A wire network of seven cells at flux 1/4 per square

· 1 2 ·
· 3 4 5
6 6 7 ·

Equal digits mark the unit squares of one cell, and thin wires follow the cells' outlines. With f = 1/4 flux quanta per square, bound the lowest eigenvalue λ of (−i d/ds − a)², where a is the vector potential along a wire and junctions are Kirchhoff. In a superconductor, λ sets the Little–Parks shift of Tc.

Bounds are rounded outwards (lower ones down, upper ones up). Percentages come from the printed bounds.

From the picture's lower left corner, the junctions are at A(2, 3), B(1, 2), C(2, 2), D(3, 2), E(1, 1), F(2, 1), G(3, 1), H(2, 0). A ring of length P whose flux is δ from an integer costs at least (2πδ/P)². Share out each wire's kinetic energy among rings:

cells enclosed | wires | P | flux | level | share | share×level ≥
5 | DG DG′ | 4 | 1/4 | π²/64 | 1/5 | 0.030
6 | EF EH FH | 6 | 1/2 | π²/36 | 2/5 | 0.109
7 | FG FH GH | 4 | 1/4 | π²/64 | 2/5 | 0.061
1, 2 | AB AD BC CD | 6 | 1/2 | π²/36 | 3/10 | 0.082
1, 3 | AB AC BE CF EF | 6 | 1/2 | π²/36 | 3/10 | 0.082
2, 4 | AC AD CF DG FG | 6 | 1/2 | π²/36 | 1/10 | 0.027
3, 4 | BC BE CD DG EF FG | 6 | 1/2 | π²/36 | 1/10 | 0.027
4, 5 | CD CF DG′ FG | 6 | 1/2 | π²/36 | 2/5 | 0.109
4, 7 | CD CF DG FH GH | 6 | 1/2 | π²/36 | 1/5 | 0.054
2, 3, 4, 6, 7 | AC AD BC BE DG EH GH | 12 | 3/2 | π²/144 | 2/5 | 0.027

No wire's shares may exceed 1 in all, and each wire collects share×level from every ring through it. The phase θ is for later.

wire | cells beside it | ℓ | θ = 2πf∫x dy | share used | cost per probability
AB | 1 | 2 | −π/2 | 3/5 | 0.082 + 0.082 = 0.164
AC | 1, 2 | 1 | −π | 4/5 | 0.082 + 0.027 + 0.027 = 0.136
AD | 2 | 2 | −3π/2 | 4/5 | 0.082 + 0.027 + 0.027 = 0.136
BC | 1, 3 | 1 | 0 | 4/5 | 0.082 + 0.027 + 0.027 = 0.136
BE | 3 | 1 | −π/2 | 4/5 | 0.082 + 0.027 + 0.027 = 0.136
CD | 2, 4 | 1 | 0 | 1 | 0.082 + 0.027 + 0.109 + 0.054 = 0.272
CF | 3, 4 | 1 | −π | 1 | 0.082 + 0.027 + 0.109 + 0.054 = 0.272
DG | 4, 5 | 1 | −3π/2 | 1 | 0.030 + 0.027 + 0.027 + 0.054 + 0.027 = 0.165
DG′ | 5 | 3 | −2π | 3/5 | 0.030 + 0.109 = 0.139
EF | 3, 6 | 1 | 0 | 4/5 | 0.109 + 0.082 + 0.027 = 0.218
EH | 6 | 4 | 0 | 4/5 | 0.109 + 0.027 = 0.136
FG | 4, 7 | 1 | 0 | 1 | 0.061 + 0.027 + 0.027 + 0.109 = 0.224
FH | 6, 7 | 1 | −π | 1 | 0.109 + 0.061 + 0.054 = 0.224
GH | 7 | 2 | −3π/2 | 1 | 0.061 + 0.054 + 0.027 = 0.142

The cheapest wire bounds the whole, so λ ≥ 0.136, set by AC, AD, BC, BE and EH. From above, London's trial state has constant modulus. If its phase winds (0, 0, 0, 1, 0, 1, 0) times around the cells, its loop currents 2πj obey Kirchhoff's equations, with lengths as resistances and winding − flux as the source:

4j₁ − j₂ − j₃ = −1/4
−j₁ + 4j₂ − j₄ = −1/4
−j₁ + 4j₃ − j₄ − j₆ = −1/4
−j₂ − j₃ + 4j₄ − j₅ − j₇ = 1 − 1/4
−j₄ + 4j₅ = −1/4
−j₃ + 6j₆ − j₇ = 1 − 1/2
−j₄ − j₆ + 4j₇ = −1/4

Thus j ≈ (−0.07758, −0.04013, −0.02017, 0.16704, −0.02074, 0.07984, −0.00078), and Σj×(right side) ≈ 0.20505. Times 4π², over the total length 22, this gives λ ≤ 0.3680. The windings (0, 0, 0, 0, 0, 1, 0) give the next-lowest value, 0.3924.

Solving on each wire gives an exact count. The levels below k² number Σ⌊kℓ/π⌋ plus the negative pivots of the Hermitian matrix with diagonal Σ cot kℓ and off-diagonals −Σexp(iθ)/sin kℓ.

Here every kℓ is below π, so only the pivots count.

k | pivots, A to H | count
0.5169 | 2.95, 3.65, 4.35, 2.71, 1.46, 3.51, 1.66, 0.00048 | 0
0.517 | 2.95, 3.65, 4.35, 2.71, 1.45, 3.51, 1.65, −0.0022 | 1

The count gives 0.26718 ≤ λ ≤ 0.26729. The rings reach 51% of that upper bound, and London's exceeds it by 38%.

The three methods at this and other fields:

flux f | rings' bound, best shares | λ | London's bound | windings
1/12 | 0.0456 | 0.0613 to 0.0614 | 0.0624 | (0, 0, 0, 0, 0, 0, 0)
1/6 | 0.115 | 0.208 to 0.209 | 0.248 | (0, 0, 0, 0, 0, 1, 0)
1/4 | 0.146 | 0.26718 to 0.26729 | 0.368 | (0, 0, 0, 1, 0, 1, 0)
1/3 | 0.0978 | 0.244 to 0.245 | 0.381 | (0, 0, 0, 1, 0, 1, 0)
5/12 | 0.0660 | 0.229 to 0.230 | 0.414 | (1, 0, 0, 1, 0, 1, 0)
1/2 | 0.154 | 0.229 to 0.230 | 0.499 | (0, 1, 1, 0, 1, 1, 1)